Frustration among ten commuting Pauli strings on four qubits

Each site has a spin ½ with Pauli matrices X, Y, Z, and a string is a product of these. Using the relations among its commuting terms, find the lowest eigenvalue E₀ of
  (a) H = −3X₁Y₂ − 3X₁Y₃ − 5X₁X₄ − 5Y₂Y₃ − 4Y₂X₄ + 2Y₃X₄ + 5X₁Y₂Y₃X₄ − 5Z₁Z₂Z₃Z₄ + 5Z₁X₂X₃Z₄ − 4Y₁X₂Z₃Z₄
  (b) H = X₁Z₂ + X₁X₃ − 3X₁X₄ + 2Z₂X₃ − Z₂X₄ − 2X₃X₄ + 2Y₁X₂Y₃Z₄ − Y₁Y₂Z₃Z₄ + 2Z₁X₂Y₃Y₄ − 2Z₁Y₂Z₃Y₄
  (c) H = −2X₁X₂ − 3X₁Z₃ + 4X₁Y₄ − 5X₂Z₃ − 5X₂Y₄ − 2Z₃Y₄ − 5Z₁Z₂Y₃X₄ − 5Y₁Y₂X₃Z₄ − 4Y₁Z₂X₃X₄ − 2Y₁Z₂Y₃Z₄
  (d) H = −2X₁Y₂ − 2X₁X₃ − 2X₁Z₄ − Y₂X₃ + Y₂Z₄ − 2X₃Z₄ − 2Z₁Z₂Z₃X₄ − 3Y₁Z₂Y₃X₄ + 2X₁Y₂X₃Z₄ − 3Z₁X₂Y₃X₄

(a) Give each string the sign that H favours: g₁ = X₁Y₂, g₂ = X₁Y₃, g₃ = X₁X₄, g₄ = Y₂Y₃, g₅ = Y₂X₄, g₆ = −Y₃X₄, g₇ = −X₁Y₂Y₃X₄, g₈ = Z₁Z₂Z₃Z₄, g₉ = −Z₁X₂X₃Z₄, g₁₀ = Y₁X₂Z₃Z₄. With the projectors uₖ = (1 − gₖ)/2,
  H = −41 + 6u₁ + 6u₂ + 10u₃ + 10u₄ + 8u₅ + 4u₆ + 10u₇ + 10u₈ + 10u₉ + 8u₁₀.

Where a product is −1, at least one factor is −1. Among the frustrated products are
  g₂g₃g₆ = (Y₃X₄)(−Y₃X₄) = −1, so u₂ + u₃ + u₆ ≥ 1
  g₂g₅g₇ = (X₁Y₂Y₃X₄)(−X₁Y₂Y₃X₄) = −1, so u₂ + u₅ + u₇ ≥ 1
  g₃g₄g₇ = (X₁Y₂Y₃X₄)(−X₁Y₂Y₃X₄) = −1, so u₃ + u₄ + u₇ ≥ 1
  g₄g₅g₆ = (Y₃X₄)(−Y₃X₄) = −1, so u₄ + u₅ + u₆ ≥ 1
With weights 1, 5, 5 and 3 they add up to 6u₂ + 6u₃ + 8u₄ + 8u₅ + 4u₆ + 10u₇ ≥ 14. No coefficient exceeds H's, so E₀ ≥ −41 + 14 = −27.

The strings g₁, g₂, g₃ and g₈ are independent, so some state has g₁ = g₂ = g₃ = g₈ = 1. In it
  g₄ = g₁g₂ = 1
  g₅ = g₁g₃ = 1
  g₆ = −g₂g₃ = −1
  g₇ = −g₁g₂g₃ = −1
  g₉ = g₁g₂g₈ = 1
  g₁₀ = g₁g₈ = 1
It pays for g₆ and g₇, and has energy −41 + 4 + 10 = −27. The bounds meet, so E₀ = −27.

(b) Let g₁ = −X₁Z₂, g₂ = −X₁X₃, g₃ = X₁X₄, g₄ = −Z₂X₃, g₅ = Z₂X₄, g₆ = X₃X₄, g₇ = −Y₁X₂Y₃Z₄, g₈ = Y₁Y₂Z₃Z₄, g₉ = −Z₁X₂Y₃Y₄, g₁₀ = Z₁Y₂Z₃Y₄. Then
  H = −17 + 2u₁ + 2u₂ + 6u₃ + 4u₄ + 2u₅ + 4u₆ + 4u₇ + 2u₈ + 4u₉ + 4u₁₀.

Among the frustrated products are
  g₁g₃g₅ = (−Z₂X₄)(Z₂X₄) = −1, so u₁ + u₃ + u₅ ≥ 1
  g₂g₃g₆ = (−X₃X₄)(X₃X₄) = −1, so u₂ + u₃ + u₆ ≥ 1
  g₄g₇g₈ = (−Y₁Y₂Z₃Z₄)(Y₁Y₂Z₃Z₄) = −1, so u₄ + u₇ + u₈ ≥ 1
  g₄g₉g₁₀ = (−Z₁Y₂Z₃Y₄)(Z₁Y₂Z₃Y₄) = −1, so u₄ + u₉ + u₁₀ ≥ 1
With weights 2, 2, 2 and 2 they add up to 2u₁ + 2u₂ + 4u₃ + 4u₄ + 2u₅ + 2u₆ + 2u₇ + 2u₈ + 2u₉ + 2u₁₀ ≥ 8, so E₀ ≥ −17 + 8 = −9.

The strings g₁, g₂, g₃ and g₇ are independent, so some state has g₁ = g₂ = −1, g₃ = g₇ = 1. In it
  g₄ = −g₁g₂ = −1
  g₅ = −g₁g₃ = 1
  g₆ = −g₂g₃ = 1
  g₈ = g₁g₂g₇ = 1
  g₉ = g₃g₇ = 1
  g₁₀ = g₁g₂g₃g₇ = 1
It pays for g₁, g₂ and g₄, and has energy −17 + 2 + 2 + 4 = −9. The bounds meet, so E₀ = −9.

(c) Let g₁ = X₁X₂, g₂ = X₁Z₃, g₃ = −X₁Y₄, g₄ = X₂Z₃, g₅ = X₂Y₄, g₆ = Z₃Y₄, g₇ = Z₁Z₂Y₃X₄, g₈ = Y₁Y₂X₃Z₄, g₉ = Y₁Z₂X₃X₄, g₁₀ = Y₁Z₂Y₃Z₄. Then
  H = −37 + 4u₁ + 6u₂ + 8u₃ + 10u₄ + 10u₅ + 4u₆ + 10u₇ + 10u₈ + 8u₉ + 4u₁₀.

Among the frustrated products are
  g₁g₃g₅ = (−X₂Y₄)(X₂Y₄) = −1, so u₁ + u₃ + u₅ ≥ 1
  g₂g₃g₆ = (−Z₃Y₄)(Z₃Y₄) = −1, so u₂ + u₃ + u₆ ≥ 1
  g₂g₇g₉ = (−Y₁Z₂X₃X₄)(Y₁Z₂X₃X₄) = −1, so u₂ + u₇ + u₉ ≥ 1
  g₄g₈g₁₀ = (−Y₁Z₂Y₃Z₄)(Y₁Z₂Y₃Z₄) = −1, so u₄ + u₈ + u₁₀ ≥ 1
  g₅g₈g₉ = (−Y₁Z₂X₃X₄)(Y₁Z₂X₃X₄) = −1, so u₅ + u₈ + u₉ ≥ 1
With weights 4, 4, 2, 4 and 6 they add up to 4u₁ + 6u₂ + 8u₃ + 4u₄ + 10u₅ + 4u₆ + 2u₇ + 10u₈ + 8u₉ + 4u₁₀ ≥ 20, so E₀ ≥ −37 + 20 = −17.

The strings g₁, g₂, g₃ and g₇ are independent, so some state has g₁ = g₂ = g₇ = 1, g₃ = −1. In it
  g₄ = g₁g₂ = 1
  g₅ = −g₁g₃ = 1
  g₆ = −g₂g₃ = 1
  g₈ = −g₁g₂g₃g₇ = 1
  g₉ = −g₂g₇ = −1
  g₁₀ = g₃g₇ = −1
It pays for g₃, g₉ and g₁₀, and has energy −37 + 8 + 8 + 4 = −17. The bounds meet, so E₀ = −17.

(d) Let g₁ = X₁Y₂, g₂ = X₁X₃, g₃ = X₁Z₄, g₄ = Y₂X₃, g₅ = −Y₂Z₄, g₆ = X₃Z₄, g₇ = Z₁Z₂Z₃X₄, g₈ = Y₁Z₂Y₃X₄, g₉ = −X₁Y₂X₃Z₄, g₁₀ = Z₁X₂Y₃X₄. Then
  H = −20 + 4u₁ + 4u₂ + 4u₃ + 2u₄ + 2u₅ + 4u₆ + 4u₇ + 6u₈ + 4u₉ + 6u₁₀.

Among the frustrated products are
  g₁g₃g₅ = (Y₂Z₄)(−Y₂Z₄) = −1, so u₁ + u₃ + u₅ ≥ 1
  g₁g₈g₁₀ = (−Z₁X₂Y₃X₄)(Z₁X₂Y₃X₄) = −1, so u₁ + u₈ + u₁₀ ≥ 1
  g₂g₇g₈ = (−Y₁Z₂Y₃X₄)(Y₁Z₂Y₃X₄) = −1, so u₂ + u₇ + u₈ ≥ 1
  g₃g₄g₉ = (X₁Y₂X₃Z₄)(−X₁Y₂X₃Z₄) = −1, so u₃ + u₄ + u₉ ≥ 1
With weights 2, 2, 4 and 2 they add up to 4u₁ + 4u₂ + 4u₃ + 2u₄ + 2u₅ + 4u₇ + 6u₈ + 2u₉ + 2u₁₀ ≥ 10, so E₀ ≥ −20 + 10 = −10.

The strings g₁, g₂, g₃ and g₇ are independent, so some state has g₁ = g₇ = −1, g₂ = g₃ = 1. In it
  g₄ = g₁g₂ = −1
  g₅ = −g₁g₃ = 1
  g₆ = g₂g₃ = 1
  g₈ = −g₂g₇ = 1
  g₉ = −g₁g₂g₃ = 1
  g₁₀ = g₁g₂g₇ = 1
It pays for g₁, g₄ and g₇, and has energy −20 + 4 + 2 + 4 = −10. The bounds meet, so E₀ = −10.